Sums of squares for the gap of a 6-state chain with a matrix-product ground state

On an infinite chain with the states |0⟩, |1⟩, |2⟩, |3⟩, |4⟩, |5⟩, Ω has amplitudes ⋯A(s₁)A(s₂)⋯, where
A(0) = [[0,0,0], [2,0,0], [0,−1,0]]
A(1) = [[0,0,0], [1,0,0], [0,−2,0]]
A(2) = [[1,0,0], [0,−2,0], [0,0,1]]
A(3) = [[0,1,0], [0,0,1], [0,0,0]]
A(4) = [[0,1,0], [0,0,−2], [0,0,0]]
A(5) = [[0,0,0], [0,0,0], [2,0,0]]
In H = Σhᵢ, each h projects 2 adjacent sites on the kernel of their density matrix in Ω. Bound the bulk gap Δ.

All bounds are rounded outwards (lower ones down, upper ones up). The percentage width comes from the printed bounds, as does the percentage after “at least”, which is rounded down.

The entries of A(s₁)A(s₂) give the 2-site states that occur in Ω:
(1,1): |22⟩ + 2|30⟩ + |31⟩ + 2|40⟩ + |41⟩
(1,2): |23⟩ + |24⟩ − 2|32⟩ − 2|42⟩
(1,3): |33⟩ − 2|34⟩ + |43⟩ − 2|44⟩
(2,1): 2|02⟩ + |12⟩ − 4|20⟩ − 2|21⟩ + 2|35⟩ − 4|45⟩
(2,2): 2|03⟩ + 2|04⟩ + |13⟩ + |14⟩ + 4|22⟩ − |30⟩ − 2|31⟩ + 2|40⟩ + 4|41⟩
(2,3): −2|23⟩ + 4|24⟩ + |32⟩ − 2|42⟩
(3,1): −2|00⟩ − |01⟩ − 4|10⟩ − 2|11⟩ + 2|25⟩ + 2|52⟩
(3,2): 2|02⟩ + 4|12⟩ − |20⟩ − 2|21⟩ + 2|53⟩ + 2|54⟩
(3,3): −|03⟩ + 2|04⟩ − 2|13⟩ + 4|14⟩ + |22⟩
They span 9 of 36 dimensions. Products of length 2 span all 3×3 matrices and 3 sites have exactly 9 zero-energy states. So on any longer stretch those differ only by their end indices, and Ω is the infinite chain's only one. The range of h, split into the parts P that it does not mix, is the orthogonal complement, spanned by these vectors:
P₁: |05⟩; |15⟩; |50⟩; |51⟩; |55⟩
P₂: |00⟩ − |11⟩; |00⟩ + |25⟩; |00⟩ + |52⟩; |10⟩ − |11⟩ + |25⟩; |00⟩ − 2|01⟩
P₃: |02⟩ + |21⟩; |53⟩ − |54⟩; |21⟩ + |35⟩ + |53⟩; |21⟩ − |35⟩ − |45⟩ + |53⟩; |02⟩ + 2|20⟩ + |35⟩ − |45⟩; |02⟩ − 2|12⟩ − |21⟩ − |35⟩ + |53⟩ + |54⟩
P₄: |04⟩ − |13⟩ − |14⟩; |31⟩ − |40⟩ + |41⟩; |04⟩ + |13⟩ + |30⟩ − |40⟩; |04⟩ + |13⟩ − |30⟩ + |31⟩ + |40⟩ − |41⟩; 2|03⟩ − |13⟩ + |30⟩ − |40⟩; |03⟩ + |04⟩ + |13⟩ + |14⟩ − 3|22⟩ + |40⟩ + |41⟩
P₅: |23⟩ + |24⟩ + |42⟩; 2|23⟩ + 2|32⟩ − |42⟩
P₆: |33⟩ − |43⟩; |34⟩ − |44⟩; |33⟩ + |34⟩ + |43⟩

The transfer map E(X) = ΣA(s)XA(s)ᵀ is [[1,2,0], [5,4,5], [4,5,1]] on X₁₁,X₂₂,X₃₃, [[−2,−1], [−4,−2]] on X₁₂,X₂₃ (likewise transposed) and 1 on X₁₃ (likewise transposed). From (x + 4)²x²(x − 1)²(x − 9)(x² + 3x + 1) = 0 its top eigenvalue is λ = 9, with left eigenvector L = diag(15, 16, 10) and right R = diag(1, 4, 3). The next in modulus is −4, so the correlation length is 1.23.

One site has density matrix [[104,112,0,0,0,0], [112,176,0,0,0,0], [0,0,301,0,0,0], [0,0,0,108,−36,0], [0,0,0,−36,252,0], [0,0,0,0,0,40]]/981. A single mode Σₓe^(ikx)(Oₓ − ⟨O⟩)Ω is orthogonal to Ω, so Δ is at most its energy f/S, where f and S are the Fourier sums over all x of ⟨O₀†HOₓ⟩ and of the connected Cₓ = ⟨O₀†Oₓ⟩. Cₓ and S come from unrounded values. The 9 best distinct bounds from the |s⟩⟨t|, with k the best multiple of π/2 or π/3 for each O:
O | ⟨O⟩ | C₀, C₁, C₂ | f | k | S | Δ ≤
|1⟩⟨1| | 176/981 | 0.147, −0.0277, 0.0105 | 0.186 − 0.0238 cos k | π | 0.232 | 0.905
|1⟩⟨2| | 0 | 301/981, −352/8829, 16/981 | 0.380 − 0.00565 cos k | π | 0.445 | 0.867
|2⟩⟨0| | 0 | 104/981, −208/8829, 112/8829 | 0.1296 − 0.008883 cos k | π | 0.1988 | 0.697
|2⟩⟨1| | 0 | 176/981, −352/8829, 16/981 | 0.2175 − 0.03061 cos k | π | 0.3179 | 0.781
|2⟩⟨4| | 0 | 28/109, −56/981, 0.0396 | 0.301 − 0.0329 cos k | π | 208/405 | 0.651
|4⟩⟨0| | 0 | 104/981, 256/8829, 0.00322 | 0.1325 + 0.03430 cos k | 0 | 56/327 | 0.974
|4⟩⟨2| | 0 | 301/981, −56/981, 0.0396 | 0.268 + 0.0128 cos k | π | 0.564 | 0.453
|4⟩⟨3| | −4/109 | 0.109, −0.0115, 0.00354 | 0.1034 − 0.01379 cos k | π | 0.1418 | 0.827
|4⟩⟨4| | 28/109 | 0.191, −0.0456, 0.00806 | 0.215532 − 0.0539718 cos k | π | 1492/4905 | 0.887
Optimizing a plane wave of one tensor B that replaces the A's on 1, 2 sites (45, 270 parameters, 0.2 s) gives Δ ≤ 0.145, 0.1389 at k = π.

Lower bounds. Let εₘ be the least nonzero level of m consecutive terms with open ends. Terms more than 1 apart commute, so their products are ≥ 0, and ‖h‖ ≤ 1. Squaring the block and adding its translates, as Knabe did, then gives Δ ≥ (mεₘ − 1)/(m − 1), which no length below makes positive. More flexibly, a semidefinite program makes Σᵢⱼhᵢhⱼ/(m − |i − j|) − γΣhᵢ/m + Y⊗1 − 1⊗Y ≥ 0 on the block, where Y acts on the excited states of m − 1 terms, within each class of strings that they connect. Over all translates Y cancels and only distant products are missing, so H² ≥ γH and Δ ≥ γ.
m | largest matrix | εₘ ≥ | unknowns in Y | γ | seconds
2 | 42 | 0.2097 | 71 | 0.0415 | 0.1
3 | 224 | 0.2080 | 3092 | 0.1315 | 12

What mattered at m = 2. Each version of that inequality is limited by a worst block state (uncertified), whose products at distance 0, 1, … add up to about the best γ, in units of its energy.
version | % of its energy in the leading parts of h | products by distance | γ
Y = 0 | P₄: 99, the rest: 1 | 1.000, −1.581 | none
full | P₃: 34, P₂: 32, P₄: 26, P₁: 4, the rest: 4 | 1.0000, −0.9585 | 0.0415
The best trial state puts 9, 27, 43, 20, 1, <1% of its energy in P₁, P₂, P₃, P₄, P₅, P₆.

So 0.1315 ≤ Δ ≤ 0.1389, a width of 5.3% of the upper bound. The level ε₃ exceeds Δ by at least 49%. A ring of 5 sites has gap 0.210 (uncertified), but these bounds are for the infinite chain.